An electron and a repulsive charge in a spherical cavity: Temple and Lehmann bounds

In effective atomic units, H = −½∇² + 1/r acts in the 3D continuum region r < 8, with ψ = 0 at r = 8. Enclose E, the lowest level with ℓ = 3. Levels are counted within that sector.

Bounds, including intermediate ones, are rounded outwards (lower ones down, upper ones up). Gaps and percentages come from the printed numbers.

If E < ρ ≤ E₂, the second level, then (H − E)(H − ρ) ≥ 0. That gives Temple's E ≥ ⟨H⟩ − variance/(ρ − ⟨H⟩) whenever ⟨H⟩ < ρ. Since 1/r ≥ 0.125, and the second level without it is at least 0.8477, E₂ ≥ 0.9727. Rounding down, take ρ = 0.97.

Put r = 8x and write the radial function as r³ f(x). On 0 < x < 1,
  Hf = [−x f″ − 8f′ + 16f]/(128x).
The measure is x⁸ dx, and f needs f(1) = 0. The first three basis functions are
  f₁ = 1 − x,  Hf₁ = (3/16)/x − 1/8
  f₂ = x − x²,  Hf₂ = −(1/16)/x + 17/64 − (1/8)x
  f₃ = x² − x³,  Hf₃ = −9/64 + (23/64)x − (1/8)x²
i, j | ⟨fᵢ, fⱼ⟩ | ⟨fᵢ, Hfⱼ⟩ | ⟨Hfᵢ, Hfⱼ⟩
1, 1 | 1/495 | 7/5760 | 29/32256
1, 2 | 1/660 | 1/1056 | 2057/2580480
2, 2 | 1/858 | 49/63360 | 677/887040
1, 3 | 1/858 | 1/1320 | 197/270336
2, 3 | 1/1092 | 353/549120 | 299/405504
3, 3 | 1/1365 | 53/96096 | 6517/8785920

Alone, f₁ has ⟨H⟩ = 77/128 ≈ 0.6016 and variance 0.08316. Subtracting 0.08316/0.3684 ≈ 0.2257 gives E ≥ 0.375.
The 2×2 secular equation 3072ε² − 5696ε + 2249 = 0 has roots 0.57017 and 1.2840 (rounded up), so E ≤ 0.57017. Lehmann's vector, which maximizes the Temple bound, is near
  f = 5f₁ − 4f₂ = 5 − 9x + 4x²,
  Hf = (19/16)/x − 27/16 + ½x,
with ⟨H⟩ = 4017/7040 ≈ 0.570597 and variance 0.002288. Subtracting 0.002288/0.3994 ≈ 0.005729 gives E ≥ 0.56486.
The 3×3 secular equation 1572864ε³ − 6336512ε² + 7151872ε − 2306213 = 0 has roots 0.56803, 1.0880 and 2.3727 (rounded up), so E ≤ 0.56803. Lehmann's vector is near
  f = 5f₁ + 3f₂ − 6f₃ = 5 − 2x − 9x² + 6x³,
  Hf = (3/4)/x + 65/64 − (81/32)x + (3/4)x²,
with ⟨H⟩ = 12259/21568 ≈ 0.56839 and variance 8.903e-4. Subtracting 8.903e-4/0.4016 ≈ 0.00222 gives E ≥ 0.56617.

More polynomials close the gap, which is given relative to Δ = E₂ − E ≈ 0.509:
functions | Ritz upper | Temple with Ritz's vector | Lehmann lower | gap/Δ | seconds
1 | 0.61 | 0.37 | 0.37 | 0.47 | 0.001
2 | 0.5702 | 0.5620 | 0.5650 | 0.010 | 0.002
3 | 0.5681 | 0.5625 | 0.5661 | 0.0039 | 0.002
4 | 0.567723 | 0.567543 | 0.567640 | 1.6e-4 | 0.004
6 | 0.56770801 | 0.56770686 | 0.56770750 | 1.0e-6 | 0.006
8 | 0.5677079713 | 0.5677079684 | 0.5677079701 | 2.4e-9 | 0.009

The lower bound that each floor gives, with three functions (the last is min Hψ/ψ for a polynomial with one node):
floor | ρ | Lehmann
potential's minimum | 0.9727 | 0.56618
local energy | 1.076 | 0.56664
At ρ = 0.97, raising the lower bound from 0.5661 to 0.5677079701 closes 80% of the 3-function gap.

The sector's lowest level of H + g/r is concave in g, with slope ⟨1/r⟩. Local-energy bounds put it above 0.586007 at g = 0.1, above 0.549355 at g = −0.1 and below 0.567708 at g = 0. The two chords give 0.18299 ≤ ⟨1/r⟩ ≤ 0.18353. By the virial theorem the mean pressure on the wall is P = (2E − ⟨1/r⟩)/(2048π), so 0.000147946 ≤ P ≤ 0.000148031.